An entropy bound for a polygonal well

(a) A particle in the plane has H = −∇² + N² (ħ²/2m = 1), where N = max[|2x − 2y|, |2x + y|, |3y − x|]. Enclose its lowest energy E₀.
(b) As in (a), with N = max[|−3x − y|, |x − 3y|, |2x − 2y|].
(c) As in (a), with N = max[|−4x − y|, |x − 3y|, |2x − 2y|].

Bounds are rounded outwards (lower ones down, upper ones up). Percentage gaps come from the rounded numbers as printed.

(a) Cut the polygon N ≤ 1 into triangles from the origin, which come in opposite pairs. Half of the polygon's sides are
  2x − 2y = 1 from (1/4, −1/4) to (1/2, 0): area 1/16, |∇N|² = 8
  2x + y = 1 from (1/2, 0) to (2/7, 3/7): area 3/28, |∇N|² = 5
  3y − x = 1 from (2/7, 3/7) to (−1/4, 1/4): area 5/56, |∇N|² = 10
So its area is A = 2(1/16 + 3/28 + 5/56) = 29/56, and |∇N|² has the mean μ = 2(1/2 + 15/28 + 25/28)/(29/56) = 216/29.

The logarithmic Sobolev inequality and Gibbs's principle give βE₀ ≥ 2 + ln(πβ/Z) for every β > 0, where Z = ∫exp(−βN²) = A/β. The best β makes the right side 2. The logarithmic Sobolev bound is E₀ ≥ 2√(π/A) = 2√(56π/29) = 4√406·√π/29 > 4.92.

A maximum exceeds an average, so N² ≥ (1/3)(2x + y)² + (2/3)(3y − x)² = 2x² − 8xy/3 + 19y²/3. With that oscillator's matrix M, E₀ ≥ √(tr M + 2√det M) = √(25/3 + 2√(98/9)) = √(25/3 + 14√2/3) > 3.86, which is worse.

The state exp(−aN²/2) has the energy μa + 1/a. The best width of the trial state gives E₀ ≤ 2√μ = 2√(216/29) = 12√174/29 < 5.46.

So 4.92 ≤ E₀ ≤ 5.46, a gap of 9.9% of the upper bound. A grid gives about 5.05 (uncertified).

(b) Half of the polygon's sides are
  −3x − y = 1 from (−3/8, 1/8) to (−1/5, −2/5): area 7/80, |∇N|² = 10
  x − 3y = 1 from (−1/5, −2/5) to (1/4, −1/4): area 3/40, |∇N|² = 10
  2x − 2y = 1 from (1/4, −1/4) to (3/8, −1/8): area 1/32, |∇N|² = 8
So its area is A = 2(7/80 + 3/40 + 1/32) = 31/80, and |∇N|² has the mean μ = 2(7/8 + 3/4 + 1/4)/(31/80) = 300/31.

The logarithmic Sobolev bound is E₀ ≥ 2√(π/A) = 2√(80π/31) = 8√155·√π/31 > 5.69.

A maximum exceeds an average, so N² ≥ (1/2)(−3x − y)² + (1/2)(x − 3y)² = 5x² + 5y². With that oscillator's matrix M, E₀ ≥ √(tr M + 2√det M) = √(10 + 2√25) = 2√5 > 4.47, which is worse.

The best width of the trial state gives E₀ ≤ 2√μ = 2√(300/31) = 20√93/31 < 6.23.

So 5.69 ≤ E₀ ≤ 6.23, a gap of 8.7% of the upper bound. A grid gives about 5.76 (uncertified).

(c) Half of the polygon's sides are
  −4x − y = 1 from (−3/10, 1/5) to (−2/13, −5/13): area 19/260, |∇N|² = 17
  x − 3y = 1 from (−2/13, −5/13) to (1/4, −1/4): area 7/104, |∇N|² = 10
  2x − 2y = 1 from (1/4, −1/4) to (3/10, −1/5): area 1/80, |∇N|² = 8
So its area is A = 2(19/260 + 7/104 + 1/80) = 159/520, and |∇N|² has the mean μ = 2(323/260 + 35/52 + 1/10)/(159/520) = 2096/159.

The logarithmic Sobolev bound is E₀ ≥ 2√(π/A) = 2√(520π/159) = 4√20670·√π/159 > 6.41.

A maximum exceeds an average, so N² ≥ (2/3)(−4x − y)² + (1/3)(x − 3y)² = 11x² + 10xy/3 + 11y²/3. With that oscillator's matrix M, E₀ ≥ √(tr M + 2√det M) = √(44/3 + 2√(338/9)) = √(44/3 + 26√2/3) > 5.18, which is worse.

The best width of the trial state gives E₀ ≤ 2√μ = 2√(2096/159) = 8√20829/159 < 7.27.

So 6.41 ≤ E₀ ≤ 7.27, a gap of 12% of the upper bound. A grid gives about 6.58 (uncertified).